Kerr modes with frequency doubling on a bow tie

The a are boson annihilation operators, with no limit on the numbers n = a†a. Enclose the lowest eigenvalue E₀ of
  (a) H = −8a₁†a₁ + 2a₂†a₂ − 8a₃†a₃ + 2a₄†a₄ − 8a₅†a₅ + a₁†²a₁² + 3a₂†²a₂² + 2a₃†²a₃² + 3a₄†²a₄² + a₅†²a₅² − (6a₁ + 2a₂ + 2a₃ + 2a₄ + 6a₅ + a₂†²a₁ + a₃†²a₁ + 4a₃†²a₂ + 4a₄†²a₃ + a₅†²a₃ + a₅†²a₄ + h.c.)
  (b) H = −2a₁†a₁ − 2a₂†a₂ − 2a₃†a₃ − 2a₄†a₄ − 2a₅†a₅ + 3a₁†²a₁² + 3a₂†²a₂² + 3a₃†²a₃² + 3a₄†²a₄² + 3a₅†²a₅² − (12a₁ + 12a₂ + 4a₃ + 12a₄ + 12a₅ + 2a₂†²a₁ + 2a₃†²a₁ + 2a₃†²a₂ + 2a₄†²a₃ + 2a₅†²a₃ + 2a₅†²a₄ + h.c.)
  (c) H = 2a₁†a₁ + 2a₂†a₂ + 2a₃†a₃ + 2a₄†a₄ + 2a₅†a₅ + 3a₁†²a₁² + 3a₂†²a₂² + a₃†²a₃² + 3a₄†²a₄² + 3a₅†²a₅² − (2a₁ + 2a₂ + 8a₃ + 2a₄ + 2a₅ + a₂†²a₁ + a₃†²a₁ + a₃†²a₂ + a₄†²a₃ + a₅†²a₃ + a₅†²a₄ + h.c.)

Bounds are rounded outwards (lower ones down, upper ones up). Percentages come from the rounded numbers as printed.

(a) With |A|² = A†A, put each term that changes the n's into a square:
  (1/6)|3a₁ − 2a₂²|² = (3/2)a₁†a₁ + (2/3)a₂†²a₂² − (a₂†²a₁ + h.c.)
  (1/3)|3a₁ − a₃²|² = 3a₁†a₁ + (1/3)a₃†²a₃² − (a₃†²a₁ + h.c.)
  (2/3)|6a₂ − a₃²|² = 24a₂†a₂ + (2/3)a₃†²a₃² − (4a₃†²a₂ + h.c.)
  (2/3)|3a₃ − 2a₄²|² = 6a₃†a₃ + (8/3)a₄†²a₄² − (4a₄†²a₃ + h.c.)
  (1/4)|4a₃ − a₅²|² = 4a₃†a₃ + (1/4)a₅†²a₅² − (a₅†²a₃ + h.c.)
  (1/4)|4a₄ − a₅²|² = 4a₄†a₄ + (1/4)a₅†²a₅² − (a₅†²a₄ + h.c.)
  2|−3 + a₁|² = 18 + 2a₁†a₁ − (6a₁ + h.c.)
  |−2 + a₂|² = 4 + a₂†a₂ − (2a₂ + h.c.)
  (2/3)|−3 + a₃|² = 6 + (2/3)a₃†a₃ − (2a₃ + h.c.)
  |−2 + a₄|² = 4 + a₄†a₄ − (2a₄ + h.c.)
  2|−3 + a₅|² = 18 + 2a₅†a₅ − (6a₅ + h.c.)
Since a†²a² = n(n − 1), what is left is −50 and a function of each whole number n:
  n₁(n₁ − 1) − (29/2)n₁ ≥ −60, at n₁ = 8
  (7/3)n₂(n₂ − 1) − 23n₂ ≥ −205/3, at n₂ = 5
  n₃(n₃ − 1) − (56/3)n₃ ≥ −290/3, at n₃ = 10
  (1/3)n₄(n₄ − 1) − 3n₄ ≥ −25/3, at n₄ = 5
  (1/2)n₅(n₅ − 1) − 10n₅ ≥ −55, at n₅ = 10
The squares are nonnegative, so adding all this gives E₀ ≥ −1015/3 ≥ −338.3334.

For an upper bound, take coherent states with α = (2.8, 2, 3.2, 2.2, 3.2), which replace each a and a† by its α. Then ⟨H⟩ = −8·7.84 + 2·4 − 8·10.24 + 2·4.84 − 8·10.24 + 61.4656 + 3·16 + 2·104.8576 + 3·23.4256 + 104.8576 − 12·2.8 − 4·2 − 4·3.2 − 4·2.2 − 12·3.2 − 2·11.2 − 2·28.672 − 8·20.48 − 8·15.488 − 2·32.768 − 2·22.528 = −294.2448.

Hence −338.3334 ≤ E₀ ≤ −294.2448, a gap of 15% of the trial energy's depth below the vacuum (at 0).

(b) Take
  |2a₁ − a₂²|² = 4a₁†a₁ + a₂†²a₂² − (2a₂†²a₁ + h.c.)
  (2/3)|3a₁ − a₃²|² = 6a₁†a₁ + (2/3)a₃†²a₃² − (2a₃†²a₁ + h.c.)
  |2a₂ − a₃²|² = 4a₂†a₂ + a₃†²a₃² − (2a₃†²a₂ + h.c.)
  (1/3)|3a₃ − 2a₄²|² = 3a₃†a₃ + (4/3)a₄†²a₄² − (2a₄†²a₃ + h.c.)
  |2a₃ − a₅²|² = 4a₃†a₃ + a₅†²a₅² − (2a₅†²a₃ + h.c.)
  |2a₄ − a₅²|² = 4a₄†a₄ + a₅†²a₅² − (2a₅†²a₄ + h.c.)
  6|−2 + a₁|² = 24 + 6a₁†a₁ − (12a₁ + h.c.)
  6|−2 + a₂|² = 24 + 6a₂†a₂ − (12a₂ + h.c.)
  2|−2 + a₃|² = 8 + 2a₃†a₃ − (4a₃ + h.c.)
  6|−2 + a₄|² = 24 + 6a₄†a₄ − (12a₄ + h.c.)
  6|−2 + a₅|² = 24 + 6a₅†a₅ − (12a₅ + h.c.)
What is left is −104 and
  3n₁(n₁ − 1) − 18n₁ ≥ −36, at n₁ = 3
  2n₂(n₂ − 1) − 12n₂ ≥ −24, at n₂ = 3
  (4/3)n₃(n₃ − 1) − 11n₃ ≥ −85/3, at n₃ = 5
  (5/3)n₄(n₄ − 1) − 12n₄ ≥ −28, at n₄ = 4
  n₅(n₅ − 1) − 8n₅ ≥ −20, at n₅ = 4
So E₀ ≥ −721/3 ≥ −240.3334.

For an upper bound, take coherent states with α = (1.8, 1.8, 2, 1.8, 2). Then ⟨H⟩ = −2·3.24 − 2·3.24 − 2·4 − 2·3.24 − 2·4 + 3·10.4976 + 3·10.4976 + 3·16 + 3·10.4976 + 3·16 − 24·1.8 − 24·1.8 − 8·2 − 24·1.8 − 24·2 − 4·5.832 − 4·7.2 − 4·7.2 − 4·6.48 − 4·8 − 4·7.2 = −206.2096.

Hence −240.3334 ≤ E₀ ≤ −206.2096, a gap of 17% of the trial energy's depth below the vacuum (at 0).

(c) Take
  |a₁ − a₂²|² = a₁†a₁ + a₂†²a₂² − (a₂†²a₁ + h.c.)
  (1/3)|3a₁ − a₃²|² = 3a₁†a₁ + (1/3)a₃†²a₃² − (a₃†²a₁ + h.c.)
  (1/4)|4a₂ − a₃²|² = 4a₂†a₂ + (1/4)a₃†²a₃² − (a₃†²a₂ + h.c.)
  (1/24)|3a₃ − 8a₄²|² = (3/8)a₃†a₃ + (8/3)a₄†²a₄² − (a₄†²a₃ + h.c.)
  (1/2)|a₃ − 2a₅²|² = (1/2)a₃†a₃ + 2a₅†²a₅² − (a₅†²a₃ + h.c.)
  |a₄ − a₅²|² = a₄†a₄ + a₅†²a₅² − (a₅†²a₄ + h.c.)
  2|−1 + a₁|² = 2 + 2a₁†a₁ − (2a₁ + h.c.)
  2|−1 + a₂|² = 2 + 2a₂†a₂ − (2a₂ + h.c.)
  4|−2 + a₃|² = 16 + 4a₃†a₃ − (8a₃ + h.c.)
  (1/10)|−5 + 4a₄|² = 5/2 + (8/5)a₄†a₄ − (2a₄ + h.c.)
  2|−1 + a₅|² = 2 + 2a₅†a₅ − (2a₅ + h.c.)
What is left is −49/2 and
  3n₁(n₁ − 1) − 4n₁ ≥ −4, at n₁ = 1
  2n₂(n₂ − 1) − 4n₂ ≥ −4, at n₂ = 1
  (5/12)n₃(n₃ − 1) − (23/8)n₃ ≥ −13/2, at n₃ = 4
  (1/3)n₄(n₄ − 1) − (3/5)n₄ ≥ −3/5, at n₄ = 1
  nothing on site 5
So E₀ ≥ −198/5 = −39.6.

For an upper bound, take coherent states with α = (1, 1, 2, 1, 1). Then ⟨H⟩ = 2 + 2 + 2·4 + 2 + 2 + 3 + 3 + 16 + 3 + 3 − 4 − 4 − 16·2 − 4 − 4 − 2 − 2·4 − 2·4 − 2·2 − 2·2 − 2 = −32.

Hence −39.6 ≤ E₀ ≤ −32, a gap of 24% of the trial energy's depth below the vacuum (at 0).